Moment hierarchy for the spin-1/2 Heisenberg model on the line graph of the hyperhoneycomb lattice, J = (1, 1)

Spins 1/2 sit on the infinite line graph of the hyperhoneycomb lattice (a site on each of its bonds, with two sites joined if those bonds meet). Its 3D cell has six sites (A1 to A4, B1, B2), and B2(0,−1,0) is B2 shifted by (0,−1,0) cells. Each cell's twelve bonds form two symmetry classes:
class 1, J₁ = 1: A1–B1, A1–B2, A2–B1, A2–B2(0,−1,0), A3–B1, A3–B2(1,0,−1), A4–B1, A4–B2(0,0,−1) (making a connected net)
class 2, J₂ = 1: A1–A2, A1–A2(0,1,0), A3–A4, A3–A4(1,0,0) (making chains)
H = Σ J Sᵢ·Sⱼ counts each bond once, with ħ = 1. Bound the ground-state energy per site, e.

Bounds and proved ranges are rounded outwards (lower ends down, upper ends up), and a tiny safety margin can shift even round values. Gaps and percentages come from the printed numbers.

Let c₁, c₂ be the means of ⟨S·S⟩ over each class. Then e = (4/3)c₁ + (2/3)c₂. Adding angular momenta shows 2c₁ + c₂ ≥ −3/4 on a triangle (A1, A2, B1). Multiplying by 2/3 gives e ≥ −0.5000.

Any state bounds e from above. These repeat a unit along the given cell vectors, perhaps with commuting or disjoint gates on top, so that interval arithmetic can evaluate them on the infinite lattice.
optimized unit | repeated by | e ≤
six unentangled spins | (1,0,0) (0,1,0) (0,0,1) | −0.25 + 10⁻⁶
six spins with 12 commuting gates exp(−iθSᶻSᶻ), one a bond, in local axes | (1,0,0) (0,1,0) (0,0,1) | −0.3769
one 12-site cluster | (1,0,0) (0,2,0) (0,1,−1) | −0.3796
one 12-site cluster joined by three 4-site gates | (1,0,0) (0,2,0) (0,1,−1) | −0.4155

The matrix ⟨P†Q⟩ over any list of operators is positive semidefinite in every state. A ground state averaged over symmetries keeps its energy, so entries can be equated under translations and 16 point operations, and many vanish or coincide by spin symmetries and time reversal. Optimizing over the remaining entries, or moments, is a semidefinite program, whose dual certificate is verified in interval arithmetic. Lists are centred on A1 and B1, with 1 included, and reach is the sum of an operator's sites' distances from the centre, in bonds. For example, with A1, B1, A2 as sites 0 to 2, the matrix's real part, summed over components, includes
P \ Q | S₀ | S₁ | S₂ | iS₀×S₁ | iS₀×S₂
S₀ | 3/4 | c₁ | c₂ | −c₁ | −c₂
S₁ | c₁ | 3/4 | c₁ | c₁ | 0
S₂ | c₂ | c₁ | 3/4 | 0 | c₂
iS₀×S₁ | −c₁ | c₁ | 0 | 3/8 − (1/2)c₁ | (1/2)c₁
iS₀×S₂ | −c₂ | 0 | c₂ | (1/2)c₁ | 3/8 − (1/2)c₂

rung | operators added (how many at each centre) | moments | e ≥ | relative gap to −0.4155 | uncertified c₁, c₂ | seconds
1 | Sᵢ to reach 1 (5+5) | 6 | −0.7501 | 81% | −0.37, −0.38 | <0.1
2 | Sᵢ to reach 4 (61+61) | 130 | −0.7501 | 81% | −0.37, −0.38 | <0.1
3 | Sᵢ·Sⱼ on bonds to reach 5 (34+34) | 229 | −0.5001 | 20% | −0.25, −0.25 | <0.1
4 | Sᵢ×Sⱼ on bonds to reach 6 (42+42) | 479 | −0.5001 | 20% | −0.25, −0.25 | 0.2
5 | rank-2 SᵢSⱼ on bonds to reach 5 (34+34) | 479 | −0.5001 | 20% | −0.25, −0.25 | 0.2
6 | products of spins two steps apart to reach 3 (60+60) | 937 | −0.4908 | 18% | −0.25, −0.25 | 0.8
7 | three-spin products to reach 3 (56+56) | 1340 | −0.4693 | 13% | −0.23, −0.23 | 2
8 | Sᵢ·Sⱼ on bonds to reach 8 (90+90); Sᵢ×Sⱼ on bonds to reach 8 (90+90); rank-2 SᵢSⱼ on bonds to reach 8 (90+90); products of spins two steps apart to reach 5 (156+156); three-spin products to reach 5 (104+104) | 4380 | −0.4632 | 11% | −0.23, −0.23 | 26
Rank 2 is the symmetric traceless part of the tensor product, and pairs two steps apart get all three products. Three-spin products live on connected triples, as Sᵢ(Sⱼ·Sₖ) and Sᵢ·(Sⱼ×Sₖ). The levels of a triangle require 2c₁ + c₂ ≥ −0.75, but rungs 1 and 2 have −1.12 and −1.12. Rung 3 has −0.75.

Starting from rung 7's −0.4693, each group of operators is either dropped or extended by one shell, and the extensions' gains were used to choose rung 8:
operators | e ≥ if dropped | next reach (how many) | moments | e ≥ if extended
Sᵢ | −0.4717 | 5 (119+117) | 1837 | −0.4693
Sᵢ·Sⱼ on bonds | −0.4699 | 6 (42+42) | 1401 | −0.4691
Sᵢ×Sⱼ on bonds | −0.4730 | 7 (74+74) | 1797 | −0.4678
rank-2 SᵢSⱼ on bonds | −0.4693 | 6 (42+42) | 1401 | −0.4693
products of spins two steps apart | −0.4734 | 4 (108+108) | 1770 | −0.4687
three-spin products | −0.4908 | 4 (88+88) | 1867 | −0.4679
Dropping three-spin products costs most, 0.0215 or 40% of that rung's gap. Adding Sᵢ·Sⱼ on bonds gained 0.25 at first, but only 0.0006 of that is lost by dropping them now.

Rung 8 raises the −0.5000 worked out above to −0.4632, with a separate certificate that isn't printed. So −0.4632 ≤ e ≤ −0.4155, which is 0.1655 to 0.2132 below the unentangled state's −0.25. Diagonalizing 18 sites with periods (1,2,0) (1,−1,0) (0,1,−1) gives an uncertified −0.4480. Minimizing and maximizing a mean under rung 7 and e ≤ −0.4155 bounds it too.
symmetry-averaged mean | rung 8, uncertified | best trial state | proved range
c₁ | −0.232 | −0.218 | −0.308 to −0.106
c₂ | −0.232 | −0.186 | −0.411 to −0.007
S·S on A1–B1(0,1,0) (2 steps) | 0.032 | not run | −0.196 to 0.239
S·S on A1–A3 (2 steps) | 0.032 | not run | −0.065 to 0.135
S·S on A1–A3(−1,0,0) (3 steps) | −0.007 | not run | −0.249 to 0.234
S·S on A1–B1(0,−1,0) (3 steps) | −0.028 | not run | ≥ −0.427
S·S on A1–B1(1,0,0) (4 steps) | −0.014 | not run | not run

At other values of J₂, rung 7 and a state with commuting gates, its repeating unit and angles chosen afresh for each row, give these bounds, beside the rung's uncertified means:
J₂ | e ≥ | e ≤ | relative gap | c₁ | c₂ | S·S on A1–B1(0,1,0)
0.25 | −0.4451 | −0.4258 | 4.5% | −0.36 | 0.21 | −0.15
0.5 | −0.4132 | −0.3901 | 5.9% | −0.32 | 0.05 | −0.05
0.75 | −0.4348 | −0.3620 | 20% | −0.26 | −0.18 | 0.03
1.25 | −0.5130 | −0.4236 | 21% | −0.20 | −0.29 | 0.04
1.5 | −0.5654 | −0.4670 | 21% | −0.17 | −0.34 | 0.04
2 | −0.6899 | −0.5826 | 18% | −0.12 | −0.40 | 0.02